The transverse-field Ising model on a chain of three edge-sharing tetrahedra, at Γ = 1.5

With Pauli matrices on 8 sites, H = C − Γ Σ Xᵢ and C = Σ J ZᵢZⱼ over 16 bonds:
J = 2 on 3–4, 3–5, 3–6, 4–5, 4–6, 5–6
J = 1 on 1–3, 1–4, 2–3, 2–4, 5–7, 5–8, 6–7, 6–8
J = −1 on 1–2, 7–8
Bound the lowest energy E₀.

Bounds are rounded outwards (lower ones down, upper ones up), and the values g(b) are rounded down before they are summed. Errors come from the printed bounds.

C is least, −14, in 2 configurations, such as {1,2,5,6} down, which frustrates 3–4, 5–6. So −14 − 8×1.5 = −26 ≤ E₀ ≤ −14. Give each site half of its bonds' energy, of size at most ½Σ|J|. Xᵢ anticommutes with that, so E₀ ≥ −4×√(1.5² + 1.5²) − 4×√(1.5² + 4²) ≥ −25.574. That ignores frustration. Sharing out only 0.4C, and bounding the rest by C's minimum, E₀ ≥ −0.6×14 − 4×√(1.5² + 0.6²) − 4×√(1.5² + 1.6²) ≥ −23.635.

No off-diagonal element is positive, so E₀ ≥ min Hψ/ψ over configurations, for any ψ > 0 (Barta). Take ψ = r^(C/2) with r = 0.816. If flipping site i raises C by 2bᵢ, then Hψ/ψ = Σ g(bᵢ) with g(b) = −b/2 − 1.5×0.816ᵇ, which is at least −4.295 at b = 8, −3.443 at 6, −2.666 at 4, −2.316 at 3, −1.999 at 2, −1.724 at 1, −1.5 at 0, −1.339 at −1, −1.253 at −2, −1.261 at −3, −1.384 at −4, −2.082 at −6, −3.631 at −8. The worst configuration at each value of C:
C | configurations | down spins of the worst | Hψ/ψ
−14 | 2 | {1,2,5,6} | 4g(4) + 4g(3) ≥ −19.928
−8 | 8 | {1,5,6} | 2g(4) + 2g(3) + 2g(2) + g(1) + g(−3) ≥ −16.947
−6 | 36 | {1,2,5} | g(8) + 2g(3) + 2g(1) + 2g(0) + g(−4) ≥ −16.759
−4 | 48 | {1,3,5,6} | g(6) + 2g(3) + 2g(0) + 2g(−1) + g(−2) ≥ −15.006
−2 | 24 | {1,3,4,7} | 4g(2) + 2g(1) + 2g(−3) ≥ −13.966
0 | 40 | {1,5} | g(8) + 3g(1) + 2g(−2) + g(−3) + g(−4) ≥ −14.618
2 | 52 | {3,4,5,6} | 4g(3) + 4g(−4) ≥ −14.8
4 | 16 | {1,3} | g(6) + 4g(−1) + g(−2) + 2g(−4) ≥ −12.82
8 | 8 | {1,3,4,5,6} | 2g(3) + g(1) + g(−3) + 2g(−4) + 2g(−6) ≥ −14.549
10 | 4 | {1,2} | 2g(3) + 2g(−1) + 2g(−4) + 2g(−8) ≥ −17.34
14 | 8 | {1,7} | 2g(1) + 2g(−3) + 4g(−6) ≥ −14.298
16 | 8 | {1} | g(1) + 2g(−1) + g(−3) + 2g(−6) + 2g(−8) ≥ −17.089
18 | 2 | {} | 4g(−1) + 4g(−8) ≥ −19.88
So Barta's bound is E₀ ≥ −19.928.

The eigenvector certifies −16.78461 ≤ E₀ ≤ −16.78460. It has mean X ≈ 0.51, and weight ≈ 0.60 on the 2 minima of C. Optimized Barta and Rayleigh bounds, with sizes counted after symmetry, and errors from that upper end relative to the 2.7846 that it gains below −14:
  log ψ ∝ C (1 parameter): −19.917 (112%) and −16.193 (21%)
  a weight per bond (4 parameters): −17.338 (20%) and −16.512 (9.8%)
  + ZᵢZⱼ at distance 2 (5 parameters): −17.129 (12%) and −16.716 (2.5%)
  + all ZᵢZⱼ (6 parameters): −17.046 (9.4%) and −16.741 (1.6%)
  + any function of each bᵢ (12 parameters): −16.859 (2.7%) and −16.7746 (0.36%)
Minimizing ⟨H⟩ subject only to ⟨O†O⟩ ≥ 0 needs no enumeration. It gives −17.247 (17%; 20 moments) with O spanned by 1 and single Paulis, −17.247 (17%; 41 moments) with bond ZZ too and −16.810 (0.91%; 181 moments, 0.3 s) with all bond strings.

The two simple lower bounds at other fields, each retuned, with wC shared out among the sites and the rest bounded by C's minimum:
Γ | w | anticommutation ≥ | r | Barta ≥ | E₀ ≤
0.25 | 0.05 | −15.63 | 0.652 | −14.46 | −14.07
1 | 0.25 | −20.43 | 0.777 | −17.34 | −15.18
3 | 0.8 | −33.27 | 0.879 | −29.33 | −26.12
10 | 1 | −83.53 | 0.9545 | −81.99 | −80.74